Bounds from closed walks for the Hubbard model on the tetragonal lattice of chains at n = 1

Spin-½ electrons move on an infinite three-dimensional lattice. The bond vectors, in the lattice basis, are of two types:
  α (chains): (1,0,0), with t = 1
  β (between chains): (0,1,0), (0,0,1), with t = 0.5
Each site has six bonds.

  H = −Σ_bonds t T_ij + Σ_sites U d_i,

with T_ij = Σ_σ (c†_iσ c_jσ + h.c.), n_i = n_i↑ + n_i↓ and d_i = n_i↑ n_i↓. Here U = 1. There is n = 1 electron per site, and e is the ground-state energy per site. What do closed walks prove about e and ⟨d⟩?

Bounds are rounded outwards (lower ones down, upper ones up). Gaps come from the printed bounds, as does the percentage after “at least”, which is rounded down.

The Langer–Mattis bound. The lattice is bipartite, so averaging over particle–hole conjugation makes every ⟨n_iσ⟩ = ½. Then b_iσ = (2n_i,−σ − 1)c_iσ has {b, b†} = 1 and ⟨{c, b†}⟩ = 0, so c and b obey Pauli's principle as two orbitals would. Since d = (c†b + b†c)/4 + n_σ/2, H is quadratic in them apart from U/4 per site, and a level ε of the hopping matrix gives the block [[ε, 0.125], [0.125, 0]] for each spin. Filling the negative levels gives
  e ≥ 0.25 − avg √(ε² + 0.0625),
where avg is the mean over that matrix's spectrum. The Fermi sea in a staggered magnetic field ±Δ has ⟨d_i⟩ = ¼ − m_i², m_i being its staggered shift of ⟨n_i↑⟩. With |U|m² ≥ 2Δm − Δ²/|U|,
  e ≤ 0.25 + Δ² − avg √(ε² + Δ²).

The band is ε = −2 cos k₁ − cos k₂ − cos k₃. Let w count the walks of j steps to each site, weighted by the product of their t. Then Σw², averaged over the start, is M_2j = avg ε^2j.
  From the origin, by j:
    1: 1 on (−1,0,0), (1,0,0); 0.5 on (0,−1,0), (0,0,−1), (0,0,1), (0,1,0). Σw² = 3.
    2: 3 on (0,0,0); 1 on (−2,0,0), (−1,−1,0), (−1,0,−1), (−1,0,1), (−1,1,0), (1,−1,0), (1,0,−1), (1,0,1), (1,1,0), (2,0,0); 0.5 on (0,−1,−1), (0,−1,1), (0,1,−1), (0,1,1); 0.25 on (0,−2,0), (0,0,−2), (0,0,2), (0,2,0). Σw² = 20.25.
    3: 6 on (−1,0,0), (1,0,0); 4.125 on 4 sites; 1.5 on 16 sites; 1 on (−3,0,0), (3,0,0); 0.75 on 8 sites; 0.375 on 8 sites; 0.125 on 4 sites. Σw² = 183.75.
    4: 20.25 on (0,0,0); 10.5 on 8 sites; 10 on (−2,0,0), (2,0,0); 7.5 on 4 sites; 4 on 4 sites; 3 on 8 sites; 2 on 8 sites; 1.5 on 24 sites; 1 on (−4,0,0), (4,0,0); 0.5 on 8 sites; 0.375 on 4 sites; 0.25 on 8 sites; 0.0625 on 4 sites. Σw² ≈ 1944.1.
    5: 51.25 on (−1,0,0), (1,0,0); 40.625 on 4 sites; 22.5 on 8 sites; 21.25 on 8 sites; 15 on (−3,0,0), (3,0,0); 12.5 on 8 sites; 9.0625 on 8 sites; 5 on 8 sites; 3.75 on 16 sites; 3.28125 on 4 sites; 2.5 on 16 sites; 1.875 on 8 sites; 1.25 on 24 sites; 1 on (−5,0,0), (5,0,0); 0.3125 on 16 sites; 0.15625 on 8 sites; 0.03125 on 4 sites. Σw² ≈ 22512.
Carried on to j = 6, this gives M_2 = 3, M_4 = 20.25, M_6 = 183.75, M_8 ≈ 1944.1, M_10 ≈ 22512 and M_12 ≈ 276260. Numbers marked ≈ are rounded from exact fractions, which the later steps use.

In x = ε², the square root has negative even derivatives and positive odd ones. So Gauss's quadrature overestimates its mean, and Radau's, with an extra node at x = 0, underestimates it.
  One Gauss node, at M_2: e ≥ 0.25 − √(3 + 0.0625) ≥ −1.5000.
  One Radau node, at M_4/M_2 = 6.75 with weight M_2²/M_4 = 4/9, and Δ = 0.3: 0.25 + 0.09 − (5/9) × 0.3 − (4/9)√(6.75 + 0.09) gives e ≤ −0.9890.
More nodes are zeros of the orthogonal polynomials P_(j+1) = εP_j − a_j P_(j−1), with a_j = 3, 3.75, 251/60, 60569/15060, ≈3.8626, ≈4.1227. An equation with ≈ has rounded coefficients, and the nodes solve the exact one. Each sum is of weight × square root, and its bound is certified from unrounded values.
  Gauss, to M_6: 60x² − 656x + 753 = 0 at 1.303201 and 9.630132; 0.796228 × 1.168632 + 0.203772 × 3.113299 ≈ 1.564901, so e ≥ −1.3150.
  Radau, to M_8, Δ = 0.22: 4016x² − 60060x + 159425 = 0 at 3.45057 and 11.50461; 0.37992 × 0.22000 + 0.51325 × 1.87055 + 0.10683 × 3.39897 ≈ 1.40675, so e ≤ −1.1083.
  Gauss, to M_10: x³ − 18.818x² + 81.929x − 48.476 ≈ 0 at 0.70006, 5.47866 and 12.63907; 0.61597 × 0.87325 + 0.31912 × 2.35397 + 0.06491 × 3.56393 ≈ 1.52043, so e ≥ −1.2705.
  Radau, to M_12, Δ = 0.18: x³ − 22.941x² + 143.58x − 212.14 ≈ 0 at 2.14210, 7.38076 and 13.41766; 0.29311 × 0.18000 + 0.47166 × 1.47462 + 0.19325 × 2.72271 + 0.04198 × 3.66743 ≈ 1.42840, so e ≤ −1.1460.
Walks of 16 steps give −1.2533 ≤ e ≤ −1.1634, and of 24 steps give −1.2414 ≤ e ≤ −1.1783, and of 32 steps give −1.2376 ≤ e ≤ −1.1843, in <0.1 s. By Radau's rule the lower formula is at most −1.2329.

Anderson's bound instead spreads one cell of H − μN over equivalent terms of an operator h on the sites 011 101 110 111 112 211, numbered from 1, and takes its lowest level over all particle numbers. Sites are named by position, so 100 is the site at (1,0,0). The best weights, at μ = 0.5, round to
  h = −(T_14 + T_46)/2 − (T_24 + T_34 + T_45)/3 + d_4 − 0.5 n_4.
With 0, 1, 2, … electrons the lowest levels are about 0.00, −1.20, −2.093, −2.093, −2.093, −2.093, −2.093, −2.093, −2.093, −2.093, −2.093, −1.20, 0.00. The proved minimum gives e ≥ −2.0928 + 0.5 = −1.5928.
Below, U varies, and the best bounds' gap is relative to |upper bound|.
U | Langer–Mattis | cluster | upper bound | gap
0.25 | −1.3914 | −1.7644 | −1.3659 | 1.9%
0.5 | −1.3360 | −1.7051 | −1.3049 | 2.4%
1 | −1.2376 | −1.5928 | −1.1843 | 4.5%
2 | −1.0783 | −1.3930 | −0.9556 | 13%
4 | −0.8504 | −1.0817 | −0.6321 | 35%
The cluster is better in no row. At large U the two formulas tend to −6/|U| and −3/|U|.

At U = 1, a Hartree–Fock state with no appreciable local spins and about equal densities on all sites improves the upper bound to −1.1910, so at least 12% of the gap between the two 32-step bounds lies on the upper side. Thus −1.2376 ≤ e ≤ −1.1910. The lower bound comes from walks of 32 steps, by a separate certificate that is not shown. Since e is concave in U with slope ⟨d⟩, the chord to U = 4 gives ⟨d⟩ ≥ (−0.8504 + 1.1910)/3 ≥ 0.113, and that to U = 0 gives ⟨d⟩ ≤ (−1.1910 + 1.4515)/1 ≤ 0.261, no better than the obvious ¼. The bound −1.4515 at U = 0 is from the same Gauss rule. Uncertified, the 32-step lower bound's slope is 0.182, and the best trial state has 0.250.